Entropy of a five-state model with exclusions on the square lattice

Each site of the infinite square lattice is in one of the states a, b, c, d, e. Nearest neighbours may not form the pairs ae, bd, cc, ce, dd or ee, in either order. All allowed configurations have weight 1. Bound κ = lim Z^(1/N), where Z sums these weights on a rectangle of N sites with free boundaries. The entropy per site is ln κ.

Bounds are rounded outwards (lower ones down, upper ones up). Gaps and percentages come from the printed numbers.

Let λₙ and μₙ be the growth factors of Z per row on an open strip and on a cylinder, with rows of n sites. Building Z column by column instead uses a matrix S that is symmetric, because the weights are mirror symmetric. Rayleigh's principle for S, with half of a strip as trial vector, gives κ^(n−m) ≥ λₙ/λₘ for odd m < n, and tr Sⁿ gives κⁿ ≤ μₙ for even n (Calkin–Wilf).

Each growth factor is the top eigenvalue of a transfer matrix T. Rows equivalent under spatial symmetry form one class. Entry (i, j) sums the weights of all rows of class j that can follow one of class i. Rows that are forbidden, or that nothing can follow, are left out.

Strip of 1, on a, b, c, d, e: T = [1 1 1 1 0; 1 1 1 0 1; 1 1 0 1 0; 1 0 1 0 1; 0 1 0 1 0] maps (53, 50, 41, 35, 25) to (179, 169, 138, 119, 85), so 138/41 ≤ λ₁ ≤ 85/25. Numerically, λ₁ ≈ 3.3807.
Strip of 2, on aa, ab, ac, ad, bb, bc, be, cd, de: T = [1 2 2 2 1 2 0 2 0; 1 2 2 1 1 2 1 1 1; 1 2 1 2 1 1 0 1 0; 1 1 2 1 0 1 1 1 1; 1 2 2 0 1 2 2 0 0; 1 2 1 1 1 1 1 1 1; 0 1 0 1 1 1 1 1 1; 1 1 1 1 0 1 1 1 1; 0 1 0 1 0 1 1 1 1] maps (48, 46, 37, 33, 40, 38, 24, 29, 20) to (454, 436, 350, 312, 378, 361, 230, 275, 190), so 378/40 ≤ λ₂ ≤ 230/24. Numerically, λ₂ ≈ 9.4791. Closing it changes nothing, so μ₂ = λ₂.
Cylinder of 3, on aaa, aab, aac, aad, abb, abc, acd, bbb, bbc, bbe: T = [1 3 3 3 3 6 6 1 3 0; 1 3 3 2 3 6 4 1 3 1; 1 3 2 3 3 4 4 1 2 0; 1 2 3 2 1 4 4 0 1 1; 1 3 3 1 3 6 2 1 3 2; 1 3 2 2 3 4 3 1 2 1; 1 2 2 2 1 3 3 0 1 1; 1 3 3 0 3 6 0 1 3 3; 1 3 2 1 3 4 2 1 2 2; 0 1 0 1 2 2 2 1 2 2] maps (22, 21, 18, 14, 19, 17, 12, 18, 16, 9) to (478, 449, 386, 306, 420, 369, 259, 391, 352, 199), so 449/21 ≤ μ₃ ≤ 199/9. Numerically, μ₃ ≈ 21.717.

Each eigenvalue lies between a Rayleigh quotient and the largest ratio (Tv)ᵢ/vᵢ of a positive vector (Collatz–Wielandt), and what follows uses those enclosures unrounded, or the exact values. The table takes the best m, and gives the least gap so far in ln κ over the entropy, Δ ≈ 1.05 per site. The times at n = 3 and 5 include finding μₙ.
n | m | κ ≥ | κ ≤ | gap/Δ | time
2 | 1 | 2.8038 | 3.0789 | 8.9% | <0.01 s
3 | 1 | 2.8234 | – | 8.3% | 0.01 s
4 | 3 | 2.8481 | 2.8752 | 0.90% | 0.02 s
5 | 3 | 2.8489 | – | 0.88% | 0.08 s
6 | 5 | 2.8501 | 2.8561 | 0.20% | 0.5 s
7 | 5 | 2.8502 | – | 0.20% | 0.6 s
8 | 7 | 2.8503 | 2.8521 | 0.060% | 17 s

Parity matters here: μ₃^(1/3) = 2.790 is below κ.

Altogether 1.04742 ≤ ln κ ≤ 1.04806. Averaging each interaction independently, like Pauling, gives κ ≈ 5 × (16/25)² = 2.0480, whose logarithm lies 31% of Δ below the lower bound.